Two qubits with XY exchange, and two modes with bond and transverse coupling

With Pauli matrices X, Y, Z and untruncated oscillators a and b, in units of a's quantum,
H = 0.25(Z₁ + Z₂) + 0.5(X₁X₂ + Y₁Y₂) + a†a + 0.5b†b + 0.25(X₁X₂ + Y₁Y₂)(a + a†) + (0.6X₁ + 0.3X₂)(b + b†).
Bound the ground energy E from below, by sums of squares and by constraints on the ground state's moments.

Bounds are rounded outwards (lower ones down, upper ones up). Gaps and percentages come from the printed numbers, unless stated otherwise.

H is real and commutes with Z₁Z₂(−1)^(b†b). A Ritz state with up to 20 quanta gives E ≤ −1.33133368, which is S ≈ 0.331 below the uncoupled level at −1.000. Dropping the squares A†A with A = 0.25(X₁X₂ + Y₁Y₂) + a and 0.5A†A with A = 1.2X₁ + 0.6X₂ + b leaves −1.025 + 0.25(Z₁ + Z₂) − 0.22X₁X₂ + 0.5Y₁Y₂ + 0.125Z₁Z₂, so E ≥ −1.7766, a gap of 1.3 S.

Any other squares A†A may be dropped too, if what remains acts on the qubits alone. Letting A combine a, a†, b, b† and qubit operators of the same symmetry gives −1.4335, closing 77% of that gap. Further terms in A, the best pair first, with the runners-up in brackets:
iZ₁Y₂b and iZ₁Y₂b†: −1.3879, 87% closed (in their place, the pair with iZ₁Y₂a would reach about −1.3879 and that with Z₁Z₂b −1.3881).
X₂b and X₂b†: −1.3547, 95% closed (in their place, the pair with Z₁Z₂b would reach about −1.3551 and that with X₁b −1.3573).
X₁b and X₁b†: −1.3498, 96% closed (in their place, the pair with iY₂b would reach about −1.3501 and that with iX₁Y₂a −1.3504).
Z₁X₂b and Z₁X₂b†: −1.3447, 97% closed (in their place, the pair with iY₁b would reach about −1.3447 and that with iY₂b −1.3457).
iX₁Y₂a and iX₁Y₂a†: −1.3387, 98% closed (in their place, the pair with Y₁Y₂a would reach about −1.3395 and that with iY₁X₂a −1.3401).

Pruned and rounded, such a certificate is H = R + Σ Qᵢⱼvᵢ†vⱼ, with Q positive semidefinite and given by its lower triangle:
v = (1, X₁X₂, Y₁Y₂, Z₁Z₂, a, X₂b, X₂b†, iZ₁Y₂b, iZ₁Y₂b†),
Q = [0.104; 0.184, 0.432; 0.066, 0.14, 0.432; −0.045, −0.066, −0.184, 0.104; 0, 0.25, 0.25, 0, 1; 0.134, 0.28, 0.016, −0.018, 0, 0.235; 0.016, 0.02, 0.016, −0.018, 0, 0, 0.015; −0.018, −0.016, −0.28, 0.134, 0, 0.013, 0, 0.235; −0.018, −0.016, −0.02, 0.016, 0, 0, −0.013, 0, 0.015].
Expanding reproduces H's terms with oscillators, here up to adjoints:
X₁b: 0.28 + 0.02 + 0.28 + 0.02 = 0.6
X₂b: 0.134 + 0.016 + 0.134 + 0.016 = 0.3
X₁X₂a: 0.25
Y₁Y₂a: 0.25
a†a: 1
b†b: 0.235 + 0.015 + 0.235 + 0.015 = 0.5
iY₁Z₂b: −0.016 + 0.016 − 0.016 + 0.016 = 0
iZ₁Y₂b: −0.018 + 0.018 − 0.018 + 0.018 = 0
Z₁Z₂b†b: −2·0.013 + 2·0.013 = 0
What remains is R = −1.102 + 0.25(Z₁ + Z₂) − 0.236(X₁X₂ − Y₁Y₂) + 0.344Z₁Z₂, whose lowest eigenvalue gives E ≥ −1.446. This short version closes 74% of the first gap.

Allowing every A that is linear in the oscillators is the same as minimizing ⟨H⟩ over moments of degree 2 with all ⟨A†A⟩ ≥ 0, and gives −1.3331. An eigenstate also has ⟨[H, O]⟩ = 0, which that optimum violates. Of the most violated cases, these four gain most, with shares from unrounded bounds:
[H, X₁b] = −0.6 − 0.3X₁X₂ − 0.5X₁b + 0.5iY₁b − iZ₁Y₂b − 0.5i(Z₁Y₂ab + Z₁Y₂a†b) has the mean 0.011. Imposed alone, it closes 4.3% of what is left.
[H, X₁Z₂b] = −0.6Z₂ − 0.3iX₁Y₂ − iY₂b − 0.5X₁Z₂b + 0.5iY₁Z₂b − 0.5i(Y₂ab + Y₂a†b) − 0.6i(X₁Y₂b² + X₁Y₂b†b) has the mean −0.0079. Imposed alone, it closes 1.5% of what is left.
[H, Z₁X₂b] = −0.3Z₁ − 0.6iY₁X₂ − iY₁b − 0.5Z₁X₂b + 0.5iZ₁Y₂b − 0.5i(Y₁ab + Y₁a†b) − 1.2i(Y₁X₂b² + Y₁X₂b†b) has the mean −0.0078. Imposed alone, it closes 1.1% of what is left.
[H, X₁X₂a] = −0.25 + 0.25Z₁Z₂ − X₁X₂a + 0.5i(X₁Y₂a + Y₁X₂a) has the mean 0.0042. Imposed alone, it closes under 1% of what is left.
A ground state has ⟨O†[H, O]⟩ ≥ 0 as well, since O cannot lower its energy. The cases that limit the fourth moments are
O = a²: ⟨0.5(X₁X₂a†²a + Y₁Y₂a†²a) + 2a†²a²⟩ ≤ 0.
O = ab: ⟨0.6X₁a†b†a + 0.3X₂a†b†a + 0.25(X₁X₂a†b†b + Y₁Y₂a†b†b) + 1.5a†b†ab⟩ ≤ 0.
O = b²: ⟨1.2X₁b†²b + 0.6X₂b†²b + b†²b²⟩ ≤ 0.

In the table O runs over the products whose commutator fits the degree, and ⟨Oᵢ†[H, Oⱼ]⟩ is a positive matrix.
constraints | moments | lower bound | gap/S | time
degree 2: squares | 65 | −1.3331 | 0.0053 | 10 ms
and [H, O] | 65 | −1.33233 | 0.0030 | 20 ms
and O†[H, O] | 65 | −1.33233 | 0.0030 | 30 ms
degree 4: squares alone | 291 | −1.3331 | 0.0053 | 0.2 s
and O†[H, O] for O = a², ab, b² | 291 | −1.33163 | 9.0e-4 | 0.1 s
and [H, O] | 291 | −1.331432 | 3.0e-4 | 0.2 s
and O†[H, O] | 291 | −1.33133396 | 8.5e-7 | 0.7 s
Squares of degree 4 alone gain nothing, as their quartic terms cannot cancel. The solver's residuals are bounded with the ground state's ‖aᵏψ‖ ≤ 0.5ᵏ and ‖bᵏψ‖ ≤ 1.8ᵏ, which follow from taking those powers for O. Maximizing ⟨H⟩ under the last row's constraints gives E ≤ −1.3284 with no trial state.

With ⟨H⟩ held below the Ritz bound, the sixth row encloses these moments of the equal mixture of ground states:
moment | first row's optimum (uncertified) | proved
⟨Z₁⟩ | 0.028 | [0.032, 0.036]
⟨Z₂⟩ | −0.394 | [−0.40, −0.38]
⟨X₁X₂⟩ | −0.287 | [−0.37, −0.31]
⟨Y₁Y₂⟩ | −0.602 | [−0.64, −0.61]
⟨X₁b⟩ | −0.795 | [−0.78, −0.73]
⟨X₂b⟩ | −0.361 | [−0.34, −0.28]
⟨X₁X₂a⟩ | −0.351 | [−0.360, −0.350]
⟨Y₁Y₂a⟩ | −0.274 | [−0.30, −0.27]
⟨a²⟩ | 0.156 | [0.157, 0.163]